Band bottom of a base-centred orthorhombic array of quantum dots with space group Cmmm

A particle in the infinite continuum has H = −∇²/(4π²) + V. The cell is spanned by perpendicular vectors of lengths 1, 0.8 and 1.25, with the extra translation (1/2, 1/2, 0). With centres in fractional coordinates, V = −3 in a ball of radius 0.22 centred at (0, 0, 1/2); and V = 0 elsewhere. Bound its least energy E₀.

Bounds are rounded outwards (lower ones down, upper ones up), and each term in a sum's upper bound is rounded up. Percentage widths come from the printed numbers.

The balls fill f = 2×(4π/3)×0.22³ ≈ 0.089204 of the cell. So ⟨V⟩ ≈ −0.26761, its variance is σ² ≈ 0.7312, and −3 ≤ E₀ ≤ −0.267. Wave vectors are listed in the reciprocal basis, so exp(2πi G·r) is periodic for integers G = (h, j, l) with h + j even, and |G|² = h² + 1.5625j² + 0.64l². The ground state is periodic, and every wave but the constant has kinetic energy t = |G|² ≥ 0.64. Temple's bound fails, since 0.64 − 3 doesn't exceed ⟨V⟩. Capping all those t at 0.64 lowers H to 0.64 + V minus 0.64 times the projector on the constant. So E is a lower bound if 0.64 + V − E is positive, with harmonic mean at least 0.64. At E = −2.431 that mean is 1/(0.089204/0.071 + 0.910796/3.071) ≈ 0.6439.

The Fourier coefficients are V(G) = V f F S, where F = 3(sin x − x cos x)/x³ at x = 2π|G| × radius, and S is the mean of exp(−2πi G·r) over the centres. Let w sum |V(G)|² over a set of equivalent G, so that by Parseval the w total σ². Off the constant, H ≥ t − 3, so by the Schur complement any E below −2.36 with Σ w/(t − 3 − E) ≤ ⟨V⟩ − E is a lower bound. Try E = −2.418, with F and w calculated from unrounded values:

G | count | t | x | F | S | w | w/(t − 0.582) ≤
(0, 0, 1) | 2 | 0.64 | 1.11 | 0.883 | −1 | 0.11166 | 1.9252
(0, 0, 2) | 2 | 2.56 | 2.21 | 0.589 | 1 | 0.04969 | 0.0252
(1, 1, 0) | 4 | 2.5625 | 2.21 | 0.589 | 1 | 0.09926 | 0.0502
(1, 1, 1) | 8 | 3.2025 | 2.47 | 0.508 | −1 | 0.1477 | 0.0564
(2, 0, 0) | 2 | 4 | 2.76 | 0.417 | 1 | 0.0249 | 0.0073
(2, 0, 1) | 4 | 4.64 | 2.98 | 0.352 | −1 | 0.0356 | 0.0088
(1, 1, 2) | 8 | 5.1225 | 3.13 | 0.308 | 1 | 0.05426 | 0.0120
(0, 0, 3) | 2 | 5.76 | 3.32 | 0.254 | −1 | 0.00924 | 0.0018

The remaining 0.1989, or 27% of σ², has t ≥ 6.25 and adds at most 0.0351. The total, 2.1220, is under ⟨V⟩ − E ≥ 2.1503, so E₀ ≥ −2.418, which beats −2.431.

In real space, cut out a ball of radius 0.32 around each dot, with a free (Neumann) wall, which can only lower the energy. These don't overlap, and H ≥ 0 between them. At E = −1.321 the radial solution sin(qr)/r has q ≈ 8.1415, no node, and u′/u ≈ −6.369 at r = 0.22. The outer solution, with decay rate 7.22156 and no slope at the wall, has the lower value −6.374 there. Joined, they make a positive u with Hu ≥ Eu, so E₀ ≥ −1.321, which is better than −2.418.

Now keep all waves below t = Λ, and write [g] for a function's matrix in them. Schur's bound subtracts ([V²] − [V]²)/(Λ − 3 − E) from [V]. Capping the kinetic energy at Λ replaces [V] by [1/(Λ + V − E)]⁻¹ − Λ + E, since a positive g is at least [1/g]⁻¹. Either way, E is a lower bound if t plus that matrix has no eigenvalue below E.

waves | Λ | Ritz (upper) | Schur | capped | width/(⟨V⟩ − E₀) | time
1 | 0.640 | −0.26 | −2.67 | −2.44 | 334% | 5 ms
17 | 4 | −0.72 | −1.38 | −1.11 | 60% | 6 ms
43 | 8.32 | −0.894 | −0.997 | −0.973 | 12% | 9 ms
157 | 17.6 | −0.911 | −0.941 | −0.938 | 4.1% | 41 ms
399 | 33.3 | −0.9181 | −0.9276 | −0.9272 | 1.4% | 0.3 s
979 | 61.6 | −0.9199 | −0.9236 | −0.9235 | 0.55% | 2.4 s

So −0.9235 ≤ E₀ ≤ −0.9199. The table's percentages take ⟨V⟩ − E₀ as 0.65229. From 157 waves on, the width falls about as Λ^−1.6. The Ritz state has kinetic energy 0.81, and 58% of its weight in the balls, which fill 8.9%.

Second-order perturbation theory has Σw/t ≈ 0.1745 + 0.0194 + 0.0387 + 0.0461 + 0.0062 + 0.0077 + 0.0106 + 0.0016, plus at most 0.0319. Its energy, in [−0.605, −0.572], is provably too high.

At other strengths:

V scaled by | ⟨V⟩ | capped, one wave | E₀ from 399 waves
−1 | 0.268 | 0.047 | [0.1163, 0.1173]
0.25 | −0.067 | −0.270 | [−0.0922, −0.0918]
1 | −0.268 | −2.431 | [−0.9272, −0.9181]
4 | −1.070 | −11.420 | [−8.592, −8.517]